He⁺ in a spherical cavity with a screening cloud and a Neumann wall: local-energy bounds

In atomic units, H = −½∇² − 2/r + 0.5 − (1/54)r² acts in the 3D continuum region r < 3, with ∂ψ/∂r = 0 at r = 3. The terms after the first two are the potential of a uniform cloud of charge −1 that fills the ball. Bound E, the second level with ℓ = 1, from both sides. Levels are counted within that sector.

Bounds are rounded outwards (lower ones down, upper ones up). Gaps come from the printed numbers.

Put r = 3x and write the radial function as r f(x). On 0 < x < 1,
  Hf = [−x f″ − 4f′ − (12 − 9x + 3x³)f]/(18x).
The boundary condition is f′(1) = −f(1). Any such f with one simple node and a bounded local energy e = Hf/f is the second eigenfunction of H − e, with eigenvalue 0, so E lies between the extremes of e. The node is put at x = 7/10. For e to stay finite, f needs f′(0) = −3f(0) (the cusp) and f″(7/10) = −(40/7)f′(7/10).

Degree 4 allows:
  f = (7 − 10x)(2107 − 3311x + 1555x² − 180x³) = 14749 − 44247x + 43995x² − 16810x³ + 1800x⁴,
  f′ = −44247 + 87990x − 50430x² + 7200x³,
  f″ = 87990 − 100860x + 21600x²,
  18x·Hf = 223755x − 623583x² + 503028x³ − 40149x⁴ − 115785x⁵ + 50430x⁶ − 5400x⁷,
  e = (10655 − 14473x + 3278x² + 2771x³ − 1555x⁴ + 180x⁵)/(12642 − 19866x + 9330x² − 1080x³).
Expand both polynomials in x^j(1 − x)^(5 − j):
j | numerator | denominator | ratio
0 | 10655 | 12642 | 0.843
1 | 38802 | 43344 | 0.895
2 | 51936 | 56286 | 0.923
3 | 32317 | 34134 | 0.947
4 | 9204 | 9576 | 0.961
5 | 856 | 1026 | 0.834
The denominators are positive, so f has no other zero and e is a weighted mean of the ratios. Rows 5 and 4, rounded outwards, prove 0.834 ≤ E ≤ 0.962. Subdivision sharpens that to 0.834 ≤ E ≤ 0.933, with e least at x = 1.

Degree 6 does better:
  f = (7 − 10x)(3136 − 4928x + 2031x² + 378x³ − 465x⁴ + 100x⁵) = 21952 − 65856x + 63497x² − 17664x³ − 7035x⁴ + 5350x⁵ − 1000x⁶,
  f′ = −65856 + 126994x − 52992x² − 28140x³ + 26750x⁴ − 6000x⁵,
  f″ = 126994 − 105984x − 84420x² + 107000x³ − 30000x⁴,
  18x·Hf = 352870x − 1036716x² + 914565x³ − 90988x⁴ − 264006x⁵ + 113142x⁶ + 12105x⁷ − 16050x⁸ + 3000x⁹,
  e = (50410 − 76088x + 21955x² + 18366x³ − 11478x⁴ − 234x⁵ + 1395x⁶ − 300x⁷)/(56448 − 88704x + 36558x² + 6804x³ − 8370x⁴ + 1800x⁵).
Expand both polynomials in x^j(1 − x)^(7 − j):
j | numerator | denominator | ratio
0 | 50410 | 56448 | 0.8930
1 | 276782 | 306432 | 0.9032
2 | 624037 | 689742 | 0.9047
3 | 751171 | 834714 | 0.8999
4 | 524126 | 586026 | 0.8944
5 | 212368 | 237942 | 0.8925
6 | 46074 | 51408 | 0.8962
7 | 4026 | 4536 | 0.8876
Rows 7 and 2, rounded outwards, prove 0.8875 ≤ E ≤ 0.9048. Subdivision sharpens that to 0.8875 ≤ E ≤ 0.9013, with e least at x = 1.

The next level in the sector is Δ ≈ 2.51 higher. Polynomials that share a numerical solution's node, near x = 0.7007, are fitted to flatten e about its energy. Checked exactly, they give:
degree | lower | upper | gap/Δ | seconds
6 | 0.8947 | 0.8991 | 0.0018 | 0.01
8 | 0.897551 | 0.897584 | 1.3e-5 | 0.02
10 | 0.89756713 | 0.89756770 | 2.3e-7 | 0.02

At E ≈ 0.8976 the eigenfunction's series begins 1 − 3x + 2.88x² − 0.730x³ − 0.531x⁴ + 0.515x⁵, and f/21952 begins 1 − 3x + 2.89x² − 0.805x³ − 0.320x⁴ + 0.244x⁵. The printed f of degree 6 has ⟨r⟩ ≈ 1.644, against 1.642 for the eigenfunction (both uncertified). Its bounds are 0.0055 Δ apart, while its mean energy is only 2.4e-6 Δ below E (from unrounded values). With the node held at 7/10, the fit of degree 10 gives only 0.889 ≤ E ≤ 0.901, a gap of 0.0048 Δ.

Local-energy bounds on the same level with ∂ψ/∂r = −σψ at r = 3:
σ | lower | upper
0 | 0.8975 | 0.8976
0.3 | 1.0149 | 1.0150
3 | 1.6521 | 1.6522
∞ (ψ = 0) | 2.1277 | 2.1278